Do 5dπ and 5fπ cross in LiHe⁴⁺?

An electron in ℝ³ has H = −½Δ − 3/r_A − 2/r_B in atomic units, with A and B fixed R apart. In ξ = (r_A+r_B)/R and η = (r_B−r_A)/R, the level 5dπ has axial angular momentum m = 1, 2 nodes in ξ and one node in η, and 5fπ has m = 1, one node in ξ and 2 nodes in η (the names are those of the united atom). Are their energies E(R) ever equal?

Bounds are rounded outwards (lower ones down, upper ones up). The column "apart by at least" and the percentage come from the printed bounds.

5dπ starts from charge 5's 5d as −1/2 − (2/175)R². 4pπ and 5dπ never cross, so at large R they end at −9/32 (n = 4 on A) and −9/50 (n = 5 on A), 5dπ with parabolic numbers n₁ = 2, n₂ = 1. There it is about −9/50 − 2/R + 5/R².
5fπ starts from charge 5's 5f as −1/2 − (1/175)R². 3pπ, 4dπ and 5fπ never cross, so at large R they end at −1/2 (n = 3 on A), −9/32 (n = 4 on A) and −2/9 (n = 3 on B), 5fπ with parabolic numbers n₁ = 1, n₂ = 0. There it is about −2/9 − 3/R + 27/(4R²).
These series put 5dπ lower at small R and 5fπ lower at large R.

With E = −2p²/R², 2r_Ar_B(H−E) is the sum of X = −∂(ξ²−1)∂ + 1/(ξ²−1) + p²(ξ²−1) − 5Rξ on ξ > 1 and Y = −∂(1−η²)∂ + 1/(1−η²) + p²(1−η²) − Rη on |η| < 1. 5dπ pairs X's third eigenvalue α with Y's second β, and 5fπ the second with the third. As α + β grows with p and vanishes at the level, a level is above a trial energy exactly when its α + β > 0 there. On Laguerre and Legendre series, X and Y are diagonal plus a sum of squares. Dropping the squares beyond a cut gives exact floors under α and β, and zeroing the coefficients beyond it gives ceilings.
At R = 0.8 and p = 0.4017, 5dπ has α ≤ −6.116 and β ≤ 6.101, so α + β ≤ −0.015; 5fπ has α ≥ −12.072 and β ≥ 12.091, so α + β ≥ 0.019. So 5dπ < −2(0.4017/0.8)² < 5fπ.
At R = 1.3 and p = 0.655, 5dπ has α ≥ −6.23 and β ≥ 6.26, so α + β ≥ 0.03; 5fπ has α ≤ −12.30 and β ≤ 12.25, so α + β ≤ −0.05. So 5fπ < −2(0.655/1.3)² < 5dπ.
Hence they cross between 0.8 and 1.3. At 1.3, cuts at N Laguerre and L Legendre terms give:
N | L | 5fπ | 5dπ | apart by at least | time
4 | 4 | [−0.532, −0.508] | [−0.662, −0.502] | overlap | 6 ms
5 | 4 | [−0.516, −0.509] | [−0.592, −0.506] | overlap | 6 ms
6 | 4 | [−0.516, −0.509] | [−0.539, −0.506] | overlap | 6 ms
7 | 4 | [−0.5160, −0.5095] | [−0.5063, −0.5061] | 0.0032 | 7 ms
7 | 6 | [−0.50957, −0.50956] | [−0.50613, −0.50612] | 0.00343 | 6 ms

Bisecting [0.8, 1.3], with cuts that enclose each level to 1/30 of their difference before rounding:
R | 5dπ | 5fπ | lower | N, L (each the larger of the two levels')
1 | [−0.50601, −0.50600] | [−0.50572, −0.50571] | 5dπ | 9, 6
1.2 | [−0.5064, −0.5063] | [−0.5083, −0.5081] | 5fπ | 8, 5
1.1 | [−0.50628, −0.50627] | [−0.50690, −0.50688] | 5fπ | 8, 6
1.05 | [−0.50617, −0.50616] | [−0.50630, −0.50629] | 5fπ | 9, 6
1.02 | [−0.50608, −0.50607] | [−0.50595, −0.50594] | 5dπ | 9, 6
1.04 | [−0.506138, −0.506137] | [−0.506175, −0.506174] | 5fπ | 9, 6
1.03 | [−0.506108, −0.506107] | [−0.506059, −0.506056] | 5dπ | 9, 6
1.035 | [−0.5061229, −0.5061227] | [−0.5061163, −0.5061161] | 5dπ | 9, 6
1.038 | [−0.506132, −0.506131] | [−0.506152, −0.506151] | 5fπ | 9, 6
A crossing lies in [1.035, 1.038], a range of 0.29%. The product RE falls as R grows, by the virial theorem, so the energy there is between 1.038×(−0.50614)/1.035 ≥ −0.5077 and 1.035×(−0.50612)/1.038 ≤ −0.5046, using long cuts for 5dπ's floor at 1.038 and its ceiling at 1.035.

There, uncertified, 5dπ has kinetic energy 0.5092, ⟨ξ⟩ = 5.11 and ⟨η⟩ = −0.03 in its eigenfunctions of X and Y, and 5fπ has 0.5182, 6.66 and −0.02, so the slopes differ by 0.0090/1.04 ≈ 0.0087. Both have m = 1, yet the non-crossing rule fails, because α is a further conserved quantity: about −6.17 for 5dπ and −12.2 for 5fπ.

Since RE falls, on a stretch [x, y] the difference 5dπ − 5fπ is at least (y × 5dπ's floor at y − x × 5fπ's ceiling at x)/y:
on [2.36, 2.5], (2.36×0.526 − 2.5×0.49)/2.5 ≥ 0.00654;
on [2.25, 2.36], (2.25×0.525 − 2.36×0.493)/2.36 ≥ 0.00752;
on [2.152, 2.25], (2.152×0.523 − 2.25×0.495)/2.25 ≥ 0.00522;
on [2.069, 2.152], (2.069×0.522 − 2.152×0.497)/2.152 ≥ 0.00486;
on [1.997, 2.069], (1.997×0.52 − 2.069×0.498)/2.069 ≥ 0.00390;
on [1.934, 1.997], (1.934×0.519 − 1.997×0.499)/1.997 ≥ 0.00362;
on [1.879, 1.934], (1.879×0.518 − 1.934×0.5)/1.934 ≥ 0.00326;
on [1.3, 1.3048], (1.3×0.5095 − 1.3048×0.5062)/1.3048 ≥ 0.00142.
With 31 more such stretches, not shown, that excludes a crossing from 1.3 to 2.5.